The saturation field of the spin-(½, 1, 1, ½) Heisenberg dimer–plaquette chain

Each cell n ∈ ℤ has spins aₙ, bₙ, cₙ and dₙ of lengths ½, 1, 1 and ½ (ħ = 1), and

H = H₀ − h Sᶻ_total, with H₀ = Σₙ [−aₙ·bₙ − aₙ·cₙ − bₙ·dₙ − cₙ·dₙ + bₙ·cₙ + 2 dₙ·aₙ₊₁].

Bracket h_sat, the least h at which the polarized state is a ground state.

Bounds and percentage ranges are rounded outwards (lower ends down, upper ends up). Excesses come from the printed numbers.

The polarized state has ⟨H₀⟩ = −4 × 1/2 + 1 + 2 × 1/4 = −0.5 per cell. A magnon (one spin lowered by a step) of momentum k costs an eigenvalue of h + T, where the Hermitian matrix T has

T_aa = 1, T_bb = 0, T_cc = 0, T_dd = 1, T_ab = −0.5√2, T_ac = −0.5√2, T_ad = e^(−ik), T_bc = 1, T_bd = −0.5√2, T_cd = −0.5√2.

With u = cos k, det(h + T) = (h − 1)(h³ + 3h² + 2u − 2). The largest root in h is the same at every k (a flat band). Below it a magnon lowers the energy, so h_sat ≥ h₁ = 1.

For each spin let ν = s − Sᶻ and β = S⁺/√(2s). Then, summing the quadratic form over sites, H = const + β†(h + T)β + V, with

V = Σₙ [−ν(aₙ)ν(bₙ) − ν(aₙ)ν(cₙ) − ν(bₙ)ν(dₙ) − ν(cₙ)ν(dₙ) + ν(bₙ)ν(cₙ) + 2 ν(dₙ)ν(aₙ₊₁) + h ν(bₙ)(ν(bₙ) − 1)/2 + h ν(cₙ)(ν(cₙ) − 1)/2].

At h = 1, with |A|² = A†A, β†(h + T)β = Σₙ [(1/2) |a⁺ₙ − b⁺ₙ − c⁺ₙ + d⁺ₙ|² + |d⁺ₙ + a⁺ₙ₊₁|² + (1/2) |a⁺ₙ − d⁺ₙ|²]. Magnons attract through ν(aₙ)ν(bₙ), ν(aₙ)ν(cₙ), ν(bₙ)ν(dₙ) and ν(cₙ)ν(dₙ), so h₁ might not suffice.

N magnons that change H₀ by E prove h_sat ≥ −E/N. A site named twice is lowered twice. Each row below limits the span from the first magnon to the last, in sites ordered a₁, b₁, c₁, d₁, a₂, …, which cramps the larger N.

N | greatest span | states | momentum | mean span | h_sat ≥ | above h₁?
2 | 48 | 194 | 0 | 2.3 | 1.0739 | yes
3 | 24 | 1200 | 0 | 4.4 | 1.1026 | yes
4 | 12 | 1288 | π | 6.3 | 1.1004 | yes
5 | 8 | 808 | 0 | 5.8 | 1.0306 | yes
6 | 6 | 280 | 0 | 5.5 | 0.8554 | no

The three magnons favour b₁d₁b₂ (8.6%), b₁d₁c₂ (8.6%) and b₁a₂b₂ (8.6%), with the rest spread over other configurations. A matrix-product state of bond dimension 16 has ⟨H₀⟩ ≤ −2.78791 and ⟨Sᶻ⟩ ≥ 1.00000 per cell, which gives h_sat ≥ (−0.5 + 2.78791)/(3 − 1.00000) ≥ 1.1439.

From above, H is the sum of the translates of

K = −a₁·b₁ − a₁·c₁ − b₁·d₁ − c₁·d₁ + b₁·c₁ + 2 d₁·a₂ − h[(1/2) (aᶻ₁ + aᶻ₂) + bᶻ₁ + cᶻ₁ + dᶻ₁],

whose polarized state lies below all its states with 1, 2, 3 and 4 magnons beyond h ≈ 2.606, 1.646, 1.105 and 0.931 respectively (no larger number needs more than the highest of these), so h_sat ≤ 2.606. Longer runs of sites, and added terms that cancel between translates, give these upper bounds:

best cluster tried of each length | equal shares | best terms added | excess over 1.1439 | time
a₁…a₂ | 2.606 | 1.172 | 2.5% | 0.06 s
d₁…a₃ | 1.373 | 1.155 | 0.97% | 0.1 s
c₁…a₃ | 1.749 | 1.1525 | 0.75% | 0.4 s
b₁…a₃ | 1.502 | 1.15161 | 0.67% | 4 s

So 1.1439 ≤ h_sat ≤ 1.15161, which exceeds h₁ by 14.3 to 15.2%. The lower bound comes from the matrix-product state, and the upper from the row b₁…a₃, by separate certificates that are not printed.

With coupling g on dₙ·aₙ₊₁, the cluster b₁…a₃ confirms each h₁ as h_sat to 0.00001:

g | h₁ | reached at
0.5 | 1 | every k
1 | 1 | every k
3 | √3 ≈ 1.7321 | k = π
4 | (1 + √17)/2 ≈ 2.5616 | k = π
6 | (3 + √33)/2 ≈ 4.3723 | k = π